A Peierls distortion of the attractive Hubbard model on the sawtooth chain at n = 1/2

Spin-½ electrons move on an infinite one-dimensional lattice with sites A, B, C and D in each cell. Each cell's bonds, with the far end's cell offset in brackets, are of two types:
  α (base): A–C, C–A(1), with t = 1
  β (teeth): A–B, B–C, C–D, D–A(1), with t = 0.7
Coordination numbers are 4 for A and C, and 2 for B and D.

  H = −Σ_bonds t T_ij + Σ_sites U d_i,

with T_ij = Σ_σ (c†_iσ c_jσ + h.c.), n_i = n_i↑ + n_i↓ and d_i = n_i↑ n_i↓. Here U = −8. There are n = 1/2 electrons per site, or 2 per cell, and e is the ground-state energy per site. A static distortion multiplies t by 1 + u on A–C, and by 1 − u on C–A(1), at an elastic cost Ku² per site, with |u| ≤ 1. For which K does the minimum of Φ = e(u) + Ku² provably lie at u ≠ 0, and where?

Bounds on e, Φ and |u| are rounded outwards (lower ones down, upper ones up), and the limits on K down; a tiny safety margin can shift even round values. Gaps come from the printed numbers.

Lower bounds come from Anderson's argument. In a symmetry-averaged state equivalent terms have equal means, so one cell of H − μ Σ n_i has the same mean as any cluster operator h with the same total coefficient for each type of term. That mean is at least the lowest level of h over all particle numbers, or the sum of these if several clusters share h. The equivalent sites are A ~ C and B ~ D. At u ≠ 0 only the symmetries that keep the distortion count, so some types split. The coefficients are optimized on the sites A0 B0 C0 D0 (I) and A0 B0 C0 A1 (II), and then on A0 B0 C0 D0 A1 B1 C1, there with T_ij and S_i·S_j allowed on further pairs (S_i the spin at i), in 0.9 s a point. Sites are named by position, so B1 is site B of cell 1. Upper bounds are from matrix-product states of bond dimension up to 56. The gap between the two is given relative to the energy 0.2693 that the undistorted trial state gains over uncorrelated sites, filled at random so as to minimize just the on-site terms. At u = 0 these have energy −2.0000.

At u = 0, with sites numbered from 1 as listed, the coefficients on four sites, at μ = −4.32, round to
  h on I = 0, so it is unused.
  h on II = −0.93 T_13 − 1.07 T_34 − 0.97 T_12 − 1.83 T_23 − 2.62 d_1 − 13.61 d_3 + 0.23 d_4 − 16 d_2 + 1.43 n_1 + 7.28 n_3 − 0.07 n_4 + 8.64 n_2.
With 0, 1, 2, … electrons the lowest levels are about 0.000, 0.000, 0.000, 0.000, 0.000, 0.000, 0.000, 0.000, 0.000 on I; 0.00, −0.25, −0.829, −0.837, −0.843, 0.11, 0.31, 2.21, 2.56 on II. The proved minima give e ≥ [−0.0001 − 0.8431 − 4.32 × 2]/4 = −2.3708. A separate certificate, not shown, has less rounded coefficients, and its own minima over all particle numbers give −2.3683.

At u = 0.5, the coefficients on four sites, at μ = −4.5, round to
  h on I = −0.66 T_13 + 0.05 T_12 − 0.58 T_23 − 1.4 T_34 + 0.54 d_1 − 7.72 d_3 − 2.62 d_2 − 8 d_4 − 0.19 n_1 + 4.38 n_3 + 1.49 n_2 + 4.5 n_4.
  h on II = −0.84 T_13 − 0.5 T_34 − 0.24 T_12 − 0.63 T_23 − 1.96 d_1 − 6.94 d_3 + 0.08 d_4 − 5.38 d_2 + 1.13 n_1 + 3.74 n_3 − 0.06 n_4 + 3.01 n_2.
The levels are about 0.00, −0.293, −0.293, −0.295, −0.05, 0.11, 0.42, 2.06, 2.56 on I; 0.00, −0.14, −0.458, −0.462, −0.462, 0.23, 0.21, 1.32, 1.44 on II. The proved minima give e ≥ [−0.2953 − 0.4624 − 4.5 × 2]/4 ≥ −2.4395. A separate certificate with less rounded coefficients gives −2.4381.

The table's other lower bounds, including all those on 7 sites, come from separate certificates that are not shown. Unless stated otherwise, what follows uses the better lower bound in each row.
u | lower bound, 4 sites | lower bound, 7 sites | upper bound | gap
0 | −2.3683 | −2.2989 | −2.2693 | 11%
0.1 | −2.4307 | −2.3026 | – | –
0.2 | −2.4297 | −2.3116 | −2.2909 | 7.7%
0.3 | −2.4295 | −2.3255 | −2.3091 | 6.1%
0.4 | −2.4317 | −2.3436 | −2.3305 | 4.9%
0.5 | −2.4381 | −2.3650 | −2.3546 | 3.9%
0.6 | −2.4496 | −2.3894 | −2.3810 | 3.1%
0.8 | −2.4855 | −2.4453 | −2.4400 | 2.0%
1 | −2.5343 | −2.5095 | – | –

The lattice distorts if some trial state has Φ below the lower bound at u = 0:
  u = 0.2: −2.2909 is too high
  u = 0.3: (−2.2989 + 2.3091)/0.3² proves it for K < 0.113
  u = 0.4: (−2.2989 + 2.3305)/0.4² proves it for K < 0.197
  u = 0.5: (−2.2989 + 2.3546)/0.5² proves it for K < 0.222
  u = 0.6: (−2.2989 + 2.3810)/0.6² proves it for K < 0.228
  u = 0.8: (−2.2989 + 2.4400)/0.8² proves it for K < 0.220
So u ≠ 0 for every K < 0.228. The bound from four sites would reach K < 0.112. If the trial energy at u = 0 were exact, the limit would be 0.540.

A symmetry reverses u, and e is concave in u since H is linear in it. So between grid points e lies above the chords of the lower bounds. At K = 0.18 the best trial state has Φ ≤ −2.4400 + 0.18 × 0.8² ≤ −2.3248.
range of u | slope of the chord | Φ is at least | verdict
0 to 0.1 | −0.037 | −2.3008 | excluded
0.1 to 0.2 | −0.09 | −2.3044 | excluded
0.2 to 0.3 | −0.139 | −2.3093 | excluded
0.3 to 0.4 | −0.181 | −2.3148 | excluded
0.4 to 0.5 | −0.214 | −2.3200 | excluded
0.5 to 0.6 | −0.244 | −2.3246 | excluded
0.6 to 0.8 | −0.2795 | −2.3303 | possible
0.8 to 1 | −0.321 | −2.3317 | possible
Solving for the crossings, and rounding outwards, leaves 0.6 ≤ |u| ≤ 1.

At K = 0.13, u = 0.8 gives Φ ≤ −2.3568, which leaves 0.73 ≤ |u| ≤ 1. At K = 0.4, u = 0.2 gives Φ ≤ −2.2749, which leaves |u| ≤ 0.44. At K = 1, u = 0 gives Φ ≤ −2.2693, which leaves |u| ≤ 0.21.